The C–N spin correlation in CN⁺ from density matrices under an energy cap

CN⁺ has a bond of 1.17 Å, with z pointing from C to N. Ĥ is the Coulomb Hamiltonian of 8 electrons (4 more are frozen) in 8 orbitals: 3σ² 4σ² 1π⁴ of Hartree–Fock (RHF) in cc-pVTZ, and the 4 virtual combinations closest to the STO-3G space. Its rounded integrals define a finite-basis problem, not the continuum one. Energies are in mEh, with totals counted from E(RHF) = −91.641 Eh. The Fock levels are 3σ −1655 (58% on N), 4σ −986 (67% on N), 1π −913 (55% on N), 5σ −498 (71% on C), 2π −146 (55% on C) and 6σ 642 (54% on C). Percentages are uncertified weights of orbitals on atoms and, below, of vectors in excitations i → a of the RHF determinant (only the largest are listed).

ψ is the lowest of 492 ¹A₁ states (in C₂v), and A is the C–N spin correlation, the scalar product of the valence spins on the two atoms. Operators are projected on these states. Atomic orbitals are the valence STO-3G functions, projected on the active orbitals and Löwdin-orthogonalized. Enclose ⟨A⟩ in ψ by semidefinite programs over the 352 elements of the one- and two-electron density matrices, given the electron number N, the spin S and an upper bound U on the energy. Bounds are rounded outwards. Widths are taken from the printed bounds; other table entries, intermediate steps and diagnostics use unrounded values.

On the ¹A₁ states, verified factorizations give A₋ = −6 ≤ A ≤ A₊ = 0. Every state has ⟨O†O⟩ ≥ 0 for O ~ aa (D), a†a† (Q) and a†a (G), and ⟨O†O + OO†⟩ ≥ 0 for aaa (T1) and a†aa (T2). For O ~ a†a that keep its spin and spatial symmetry, the eigenstate ψ also obeys 8 Brillouin equations ⟨[Ĥ, O]⟩ = 0 (B) and, being the lowest, stability, ⟨[O†, [Ĥ, O]]⟩ ≥ 0 (St). So ⟨A⟩ lies between the extremes of A over all density matrices that pass these tests and have ⟨Ĥ⟩ ≤ U; no gap is needed. With U = −252.36, from full CI, verified dual solutions give these intervals, whose widths are in units of 1.00, the distance from RHF's −1.31 to the uncertified true −2.31:
conditions | largest block | seconds | energy ≥ | ⟨A⟩ | width
D and occupations ≤ 2 | 16 | 0.47 | −3446 | [−6.67, 4.51] | 11
DQ | 16 | 0.66 | −2010 | [−5.22, 3.46] | 8.7
DQG | 24 | 1.2 | −297 | [−3.25, −1.44] | 1.8
DQG + B | 24 | 1.3 | −297 | [−3.24, −1.44] | 1.8
DQG + T1 + T2 | 160 | 31 | −255.7 | [−2.59, −2.08] | 0.51
DQG + T1 + T2 + B | 160 | 31 | −255.7 | [−2.58, −2.08] | 0.50

B removes under 3% of the DQG width. It cannot raise the energy bound, since the relaxed set is closed under orbital rotations. T1 and T2 take the distance from that bound to U from 44.64 to 3.34, for which a square-root law predicts a width of 1.81×√(3.34/44.64) ≈ 0.50; it is 0.51. Keeping occupations between 0 and 2, DQG + B gives [−3.38, −1.20] without D, [−3.41, −1.07] without Q and [−5.22, 3.41] without G.

On states of this N and S, with the squares O†O sorted by O's spin, the DQG certificates read, with rounded multipliers, A + 3.25 ⪰ 0.0101(U − Ĥ) + squares, whose mean in ψ includes 45% from singlet G, 21% from singlet Q and 19% from triplet G; and −1.44 − A ⪰ 0.0114(U − Ĥ) + squares, whose mean in ψ includes 38% from singlet G, 34% from triplet G and 12% from singlet D. DQG's extreme one-electron density matrices (uncertified) differ most in:
element | at the minimum | in ψ | at the maximum
4σ | 1.402 | 1.623 | 1.843
2π (one orbital) | 0.231 | 0.109 | 0.080
3σ–5σ | 0.190 | 0.128 | 0.062
4σ–6σ | 0.102 | 0.074 | 0.014
The minimum has |⟨[Ĥ, O]⟩| = 53 for the rotation of 1π into 2π, and a violated doublet T2 condition, led by a†(5σ) a(5σ) a(2π). The maximum has |⟨[Ĥ, O]⟩| = 33 for the rotation of 3σ into 5σ, and a violated doublet T2 condition, led by a†(4σ) a(5σ) a(1π).

Looser caps give these intervals, beside the extremes over genuine states under the same cap:
cap U | all ¹A₁ states (uncertified) | DQG | DQG + B | DQG + B + St
none | – | [A₋, A₊] | [−5.99, A₊] | [−5.99, A₊]
0 (RHF) | [−4.41, −0.58] | [−4.54, −0.36] | [−4.51, −0.36] | [−4.51, −0.36]
−206.0 (CISD) | [−3.26, −1.43] | [−3.63, −1.01] | [−3.61, −1.02] | [−3.61, −1.02]
−252.36 (full CI) | [−2.326, −2.296] | [−3.25, −1.44] | [−3.24, −1.44] | [−3.24, −1.44]

The RHF value, −1.309, is first excluded by DQG, and DQG + T1 + T2 + B proves that correlation in this space lowers ⟨A⟩ by 0.77 to 1.28. ⟨A⟩ is negative, as DQG is the first to prove.